A four-state model of the occupation of 2a₂″ in nitrate, bounded by hand

Nitrate, NO₃⁻, is trigonal planar, in the yz plane with one bond along z. It has N–O = 1.25 Å. Take the Coulomb Hamiltonian Ĥ of 24 electrons (8 more are frozen) in 14 orbitals: 3a₁′² 2e′⁴ 4a₁′² 1a₂″² 3e′⁴ 4e′⁴ 1e″⁴ 1a₂′² of Hartree–Fock (RHF) in aug-cc-pVDZ, and the lowest 2 of the 4 virtual combinations closest to the STO-3G space. A is the occupation of 2a₂″, the number of electrons in that orbital.

Keep only the RHF determinant Φ and the normalized parts 1e″² → 2a₂″² of ĤΦ, 1a₂″² → 2a₂″² of ĤΦ and 4e′ 1e″ → 2a₂″ 5a₁′ of ĤΦ. In that order, rounding defines a finite model. With rows separated by semicolons, the energy above Φ's, in 0.01 Eh, is
H = [0, 13, 11, 10; 13, 93, 14, 7; 11, 14, 110, 0; 10, 7, 0, 109],
and A = 0.1B, with
B = [0, 0, 0, 0; 0, 20, 0, 0; 0, 0, 20, 0; 0, 0, 0, 10].
Enclose ⟨B⟩ in the lowest eigenvector ψ of H, whose eigenvalue is E₀. Bounds are rounded outwards.

The bounds on s² and 2sΔ, and the second proof's energy U, are rounded up before they are used. Widths and the percentage come from the printed numbers.

Without its first row and column, H has Gershgorin discs that start at 93 − 14 − 7 = 72, 110 − 14 = 96 and 109 − 7 = 102. By interlacing, its second eigenvalue is at least β = 72. The discs of B give 0 ≤ B ≤ 20. A trial vector with mean energy U and variance σ² is within an angle of ψ whose sine s obeys s² ≤ σ²/(σ² + (β − U)²). If B has mean b and variance Δ² in it, splitting ψ along and across it gives b − 2sΔ − s²(b − 0) ≤ ⟨B⟩ ≤ b + 2sΔ + s²(20 − b).

Φ itself has U = b = 0, σ² = 13² + 11² + 10² = 390 and Δ² = 0. So s² ≤ 390/(390 + 72²) ≈ 0.0700, 2sΔ ≤ 0, and ⟨B⟩ lies in [0.0, 1.4].

First-order perturbation theory gives (1, −13/93, −11/110, −10/109), and 20 times that rounds to v = (20, −3, −2, −2). Then v·v = 417, Hv = (−81, −61, −42, −39) and Bv = (0, −60, −40, −20), so U = −1275/417 ≈ −3.0576, σ² = 13567/417 − U² ≈ 23.186, b = 300/417 ≈ 0.719 and Δ² = 5600/417 − b² ≈ 12.91. So s² ≤ 23.186/(23.186 + 75.058²) ≈ 0.00410, 2sΔ ≤ 0.461, and ⟨B⟩ lies in [0.2, 1.3].

Correcting each entry but the first by its residual over H_ii − U gives (20, −3 + 70.2/96.1, −2 + 48.1/113.1, −2 + 45.1/112.1), and 5 times that rounds to v = (100, −11, −8, −8). Then v·v = 10249, Hv = (−311, 109, 66, 51) and Bv = (0, −220, −160, −80), so U = −33235/10249 ≈ −3.242755, σ² = 115559/10249 − U² ≈ 0.75969, b = 4340/10249 ≈ 0.423 and Δ² = 80400/10249 − b² ≈ 7.665. So s² ≤ 0.75969/(0.75969 + 75.243²) ≈ 0.000135, 2sΔ ≤ 0.0644, and ⟨B⟩ lies in [0.35, 0.50].

A second proof needs no gap. If H + λB − L is positive, its mean in ψ gives λ⟨B⟩ ≥ L − E₀ ≥ L − U, with U = −3.2427 from the last v. Each L is just under the lowest eigenvalue of H + λB, found numerically, at the best of 12 round λ of each sign. For λ = 0.5 and L = −3.0332 that matrix is [3.0332, 13, 11, 10; 13, 106.0332, 14, 7; 11, 14, 123.0332, 0; 10, 7, 0, 117.0332]. Eliminating from the last row up, exactly but shown rounded, leaves [2.17874, 12.40188, 11; 12.40188, 105.61452, 14; 11, 14, 123.0332], then [1.19527, 11.15018; 11.15018, 104.02145], and finally 1.19527 − 11.15018²/104.02145 ≈ 7×10⁻⁵. All pivots are positive, so ⟨B⟩ ≥ (−3.0332 + 3.2427)/0.5 = 0.419.

For λ = −0.2 and L = −3.3453 that matrix is [3.3453, 13, 11, 10; 13, 92.3453, 14, 7; 11, 14, 109.3453, 0; 10, 7, 0, 110.3453]. Eliminating from the last row up, exactly but shown rounded, leaves [2.43905, 12.36563, 11; 12.36563, 91.90124, 14; 11, 14, 109.3453], then [1.33247, 10.95725; 10.95725, 90.10875], and finally 1.33247 − 10.95725²/90.10875 ≈ 6×10⁻⁵. All pivots are positive, so ⟨B⟩ ≤ (−3.3453 + 3.2427)/(−0.2) = 0.513.

The second proof's interval is 1.6 times narrower than the first proof's best. Together they put ⟨B⟩ in [0.419, 0.5], and this model's ⟨A⟩ in [0.0419, 0.05]. Diagonalization (uncertified) gives E₀ = −3.2493, a second eigenvalue of 83.8 against β = 72, and ⟨B⟩ = 0.465, of whose size the width is 17%. With all ¹A₁ states of these orbitals, ⟨A⟩ would be 0.07; the bounds cover neither the truncation nor the rounding.